Three bosons in a triple well, in one dimension

Three bosons (ħ = m = 1) move in the continuum on the whole line, in the potential v(x) = −4/cosh²((x + 2.75)/0.75) − 4/cosh²((x + 0.25)/0.75) − 4/cosh²((x − 2.75)/0.75). They have the Gaussian repulsion w(r) = 2 exp(−4r²). E is the lowest level, and E′ the second level.

Bounds, including those on v, orbital energies and Onsager's cost, are rounded outwards (lower ones down, upper ones up). Gaps come from the printed numbers.

Cutting the line at ±8 with Neumann conditions can only lower E, and v ≥ −0.001 outside. With one, two or three particles out there, their repulsion dropped and the rest bounded as below, the energy is at least −5.168 − 0.001 = −5.169, −2.636 − 2 × 0.001 = −2.638 or −3 × 0.001 = −0.003. So a lower bound for |x| < 8 holds on the whole line, up to −5.169.

Inside the cuts, orbitals 1 to 3 have energies of at least −2.636, −2.526, −2.476. Dropping w gives E ≥ −3 × 2.636 = −7.908.

Onsager: w is positive definite, so the three particles with countercharges 0.5, 0.6 and 0.4 at −2.75, −0.25 and 2.75 have energy ≥ 0, self-terms included. In place of their repulsion, v gains 0.5w(|x + 2.75|) + 0.6w(|x + 0.25|) + 0.4w(|x − 2.75|), at a cost of ½(3 + 0.5² + 0.6² + 0.4²)w(0) + 0.3w(2.5) + 0.24w(3) + 0.2w(5.5) ≤ 3.771. The new levels inside the cuts give E ≥ −3 × 2.064 − 3.771 = −9.963, worse than dropping w.

A preliminary trial state gives E ≤ −7.65. Bazley's inequality w ≥ P[P(w + c)⁻¹P]⁻¹P − c holds for any projection P and shift c > 0. If P keeps the orbital products with energy under the cutoff −7.65 + 3c, all others stay at or above −7.65, and a finite matrix gives the bound. Projected singly, the pairs in the orbitals (1,1,1), even or odd under exchange, would trade means for harmonic means:
pair | number | ⟨w⟩ | 1/⟨1/(w + 0.5)⟩ − 0.5
(1,1) even | 3 | 0.441 | 0.164
First order is about −7.908 + 3 × 0.441 ≈ −6.585. The cutoff −6.15 keeps ten states and gives −7.681. The best trial state's main configurations in the first eight orbitals have these uncertified weights.
orbitals | energy | in that matrix's lowest state | in the best trial state
(1,1,2) | −2 × 2.636 − 2.526 = −7.798 | 0.5369 | 0.4875
(2,2,3) | −2 × 2.526 − 2.476 = −7.528 | 0.0955 | 0.1212
(1,1,3) | −2 × 2.636 − 2.476 = −7.748 | 0.1016 | 0.0962
(3,3,3) | −3 × 2.476 = −7.428 | 0.0633 | 0.0883
(2,3,3) | −2.526 − 2 × 2.476 = −7.478 | 0.0571 | 0.0749
(1,1,1) | −3 × 2.636 = −7.908 | 0.0781 | 0.0578
(1,2,2) | −2.636 − 2 × 2.526 = −7.688 | 0.0502 | 0.0531
all others | – | 0.0173 | 0.0210

Rayleigh–Ritz with walls at ±8 gives upper bounds, and gaps are relative to w's effect, 0.247.
c | cutoff | Neumann states | lower | upper | gap | time
0.5 | −6.15 | 10 | −7.681 | −7.655 | 11% | 30 ms
1 | −4.65 | 43 | −7.671 | −7.657 | 5.7% | 30 ms
2 | −1.65 | 176 | −7.6635 | −7.6598 | 1.5% | 60 ms
3 | 1.35 | 480 | −7.6618 | −7.6604 | 0.57% | 0.19 s
5 | 7.35 | 1434 | −7.66099 | −7.66070 | 0.12% | 1.2 s
So −7.66099 ≤ E ≤ −7.66070. Removing particles in turn leaves two particles in [−5.16727, −5.16726], costing 2.49343 to 2.49373, then one particle in [−2.63581, −2.63580], costing 2.53145 to 2.53147.

The same method encloses the other states.
state | bound without w (inside the cuts) | main orbitals and weight | lower | upper | minus E
second level | −7.798 | (1,1,1), 72% | −7.0218 | −7.0139 | [0.63890, 0.64709]
third level | −7.748 | (1,2,2), 67% | −6.8828 | −6.8749 | [0.77790, 0.78609]

Other repulsions give:
w | E | E′ − E
0.2 exp(−4r²) | [−7.79868, −7.79814] | [0.05887, 0.05978]
0.5 exp(−4r²) | [−7.72621, −7.72530] | [0.09970, 0.10391]
exp(−4r²) | [−7.6892, −7.6879] | [0.2719, 0.2852]
3 exp(−4r²) | [−7.6493, −7.6478] | [0.9328, 0.9843]